Proving the ground-state spin of a seven-site cluster with 10 bonds as a site energy varies

The seven sites have one orbital each, and the 10 bonds are 1–2–3–4–5–6, 1–7, 3–5, 3–6, 3–7 and 4–6. The Hamiltonian is H = −t Σ hᵢⱼ + U Σ nᵢ↑nᵢ↓, where hᵢⱼ = Σσ (c†ᵢσ cⱼσ + h.c.) hops along a bond. Here t = −1 and U = 4, so energies are in units of |t|.

Let H(λ) be this Hamiltonian with the energy of site 1 raised by λ. E(S) is the finite model's lowest energy with five electrons and total spin S. Which spin is lowest at each point of 0.5 ≤ λ ≤ 3?

Lower bounds are rounded down, intervals where the spin is proved are rounded inwards, and those that contain a crossing outwards. Percentages come from the printed intervals.

Values on a grid prove nothing in between, but each E is a minimum of functions linear in λ, and so is concave. It therefore lies above the chord through any two lower bounds, between their points, and below the straight line ⟨H(λ)⟩ of any one trial state, whose slope is that state's occupation of the shifted sites. The lower bounds below come from verified Cholesky factorizations (the numbers of multiplets are 490 for S = 1/2 and 224 for S = 3/2; 0.6 s in all), and the lines from the lowest state at each point, rounded upwards.

λ | E(1/2) ≥ | line above E(1/2) | E(3/2) ≥ | line above E(3/2) | other spins ≥
0.5 | −5.1369 | −5.3082 + 0.3428λ | −5.3892 | −5.7082 + 0.6383λ | −4.4813
1.46 | −4.8811 | −5.1774 + 0.2031λ | −4.8812 | −5.4991 + 0.4233λ | −4.0793
1.5 | −4.8730 | −5.171 + 0.1988λ | −4.8644 | −5.487 + 0.4151λ | −4.0663
2 | −4.7855 | −5.0926 + 0.1537λ | −4.6907 | −5.0128 + 0.1611λ | −3.9251
3 | −4.6634 | −4.9529 + 0.0966λ | −4.5632 | −4.864 + 0.1004λ | −3.7321

The lines above E(1/2) from λ = 2 and 3 meet at λ ≈ 2.4466, at a height of −4.7166. The nearest rival chord, under E(3/2), is at −4.6338 there and clears both ends too, so S = 1/2 on that whole interval. Between λ = 2 and 1.5, the chord under E(3/2) minus the line −5.0926 + 0.1537λ above E(1/2) goes from 0.0945 to −0.00235, which gives S = 1/2 from 2 down to 1.513. The points were chosen one at a time, each near the middle of a long stretch that was still open. Using every interval's chords and the lines from its two ends, they decide this much:

point added | proved | share of the range left open
0.5 and 3 | S = 3/2 on (0.5, 1.06); S = 1/2 on (2.58, 3) | 61%
2 | S = 3/2 on (0.5, 1.12); S = 1/2 on (1.7, 3) | 23%
1.5 | S = 3/2 on (0.5, 1.442); S = 1/2 on (1.475, 3) | 1.3%
1.46 | S = 3/2 on (0.5, 1.4598); S = 1/2 on (1.4616, 3) | 0.072%

The quartet and the doublet cross somewhere in 1.4598 ≤ λ ≤ 1.4616. At λ = 1.46 their lines' slopes are 0.4233 and 0.2031, so raising λ favours the doublet.